A moment bootstrap for the Kondo lattice model on the dice lattice at n = 2/3

Spin-½ electrons move on an infinite two-dimensional lattice with sites A, B and C in each cell. Each site i also has a localized spin ½, labelled i′. Each cell's bonds, with the far end's cell offset in brackets, are A–B, B–A(1,0), C–A(1,0), B–A(0,1), C–A(0,1), C–A(1,1). Coordination numbers are 6 for A, and 3 for B and C.

  H = −Σ_bonds t T_ij + Σ_sites J_K S_i·S_i′,

with T_ij = Σ_σ (c†_iσ c_jσ + h.c.), n_i = n_i↑ + n_i↓ and S_i the spin at i. Here t = 1 and J_K = −2. There are n = 2/3 electrons per site, or 2 per cell, and e is the ground-state energy per site. Which families of operators raise the lower bound on e most?

Bounds on e are rounded outwards (lower ones down, upper ones up). Gaps and percentages come from the rounded bounds.

For any operators O_a, the matrix ⟨O_a† O_b⟩ is positive semidefinite. The expectation values (moments) of a ground state averaged over the symmetries of H obey this. So the least energy of all symmetric moments that do, and that have the given density, is a lower bound, which a sum of squares certifies. Sites are named by position, so B10 is site B of cell (1,0). The equations of motion
  [c↑(A11), H] = −[c↑(C00) + c↑(B01) + c↑(C01) + c↑(B10) + c↑(C10) + c↑(B11)] − (S(A11′)·σ c(A11))↑,
  [c↑(B00), H] = −[c↑(A00) + c↑(A01) + c↑(A10)] − (S(B00′)·σ c(B00))↑
suggest which O to try, with σ the Pauli matrices.

Positive density matrices on single bonds, kept throughout, give e ≥ −2.9751. At that optimum the amplitudes g = ⟨c†_i↑ c_j↑⟩ around the unprimed orbital of site A have Σg² = 6 × 0.350² ≈ 0.735, above Pauli's limit ⟨n↑⟩(1 − ⟨n↑⟩) = 0.474 × 0.526 ≈ 0.249. Operators are taken from windows: those of radius 0 to 2, counted in bonds, around the site A00 hold 1, 7 and 13 sites. Taking as O every c_i and c†_i in the largest window gives −1.9465. That optimum has Σg² = 6 × 0.2033² ≈ 0.248. The orbital is empty, spin up, spin down or doubly occupied with probabilities 0.1109, 0.4288, 0.4288 and 0.0315, for which Cauchy–Schwarz allows 0.4288(√0.1109 + √0.0315)² ≈ 0.112, so no state has these moments. Adding b_iσ = (2n_i,−σ − 1)c_iσ and S_i′ c_i gives −1.7428. With windows of radius 0, 1 and 2 this bound is −2.9751, −1.8023 and −1.7428.

Upper bounds come from trial states. Uncorrelated sites, filled at random so as to minimize just the on-site terms, have energy −1/3. A Fermi sea among frozen local spins (a net spin of 0.09 per site) gives e ≤ −1.5466. Separate strips holding 7/9 of the bonds, in matrix-product states of bond dimension 50, give e ≤ −1.4000. A gap is the distance from a lower bound to −1.5466, relative to the energy −1/3 + 1.5466 ≈ 1.2133 gained over the uncorrelated sites.

Each round now tries every remaining family and keeps the best. One-site operators fill the window of radius 2, and the others that of radius 1, which has 6 bonds. Here a pair i, j is a bond; a triple i, j, k is any three connected sites; l is two bonds from i; ñ_i = n_i − 1. Adjoints and all spin components are included, and an index may be primed. A ground state also has ⟨[H, O]⟩ = 0, which is tried for number-conserving O of low degree whose equation needs no new moments. Each entry is the rise of the rounded lower bound, in percent of the distance 0.1962 from −1.7428 to the upper bound, and 0 stands for anything under 0.05.
family | new moments at first | round 1 | round 2 | round 3
{n_i, n_i², S_i S_i′, S_i, c†_i c_j} | 141 | 0 | 0 | 0
{c_i c_i, c_i c_j} | 20 | 0 | 0 | 0
ñ_i c_j | 48 | 0 | 0 | 0
S_i c_j | 138 | 0.6 | kept | kept
c†_i c_j c_j | 48 | 0 | 0 | 0
S_i S_j | 39 | 0 | 0 | 0
S_i b_j | 138 | 0 | 0 | 0
ñ_i b_j | 48 | 0 | 0 | 0
ñ_i ñ_j c_k | 334 | 0 | 0 | 0
c†_i c_l | 42 | 0 | 0 | 0
ñ_i c_l | 109 | 0 | 0 | 0
S_i c_l | 340 | 0 | 1.7 | kept
⟨[H, O]⟩ = 0 | 0 | 0 | 0.3 | 0.1
Once S_i c_j is in, the gain from S_i c_l grows from 0% to 1.7%.

In the ladder each row adds to those above it. The last columns are some uncertified means at one optimum. Sums and limits use their unrounded values.
added | moments | largest matrix | seconds for this solve alone | lower bound | gap | S_i·S_i′ on A | S_i·S_i′ on B and C | T_ij | Σg² | its Cauchy–Schwarz limit
bonds only | 55 | 10 | <0.1 | −2.9751 | 118% | 0.111 | 0.076 | 1.400 | 0.735 | 0.246
c_i | 63 | 13 | <0.1 | −1.9465 | 33% | 0.214 | 0.133 | 0.813 | 0.248 | 0.112
{b_i, S_i′ c_i} | 117 | 39 | <0.1 | −1.7428 | 16% | 0.070 | 0.089 | 0.789 | 0.233 | 0.248
S_i c_j | 255 | 63 | 0.4 | −1.7416 | 16% | 0.067 | 0.088 | 0.790 | 0.234 | 0.249
S_i c_l | 663 | 123 | 4 | −1.7383 | 16% | 0.069 | 0.088 | 0.788 | 0.233 | 0.248
⟨[H, O]⟩ = 0 | 663 | 123 | 5 | −1.7381 | 16% | 0.069 | 0.088 | 0.788 | 0.233 | 0.248

From the bound −1.7381 after round 3, leaving out {b_i, S_i′ c_i} costs 0.1745; c_i costs 0.0858; S_i c_j costs 0.0047; S_i c_l costs 0.0030; ⟨[H, O]⟩ = 0 costs 0.0002.

The gap 0.1915 of the best bound splits among the terms of H by the difference of their uncertified means:
term | coefficient per site | mean in the bound | in the best trial state | part of the gap
S_i·S_i′ on A | −2/3 | 0.069 | 0.044 | 0.017
S_i·S_i′ on B and C | −4/3 | 0.088 | 0.066 | 0.029
T_ij | −2 | 0.788 | 0.715 | 0.146

Result: −1.7381 ≤ e ≤ −1.5466, a gap of 16%.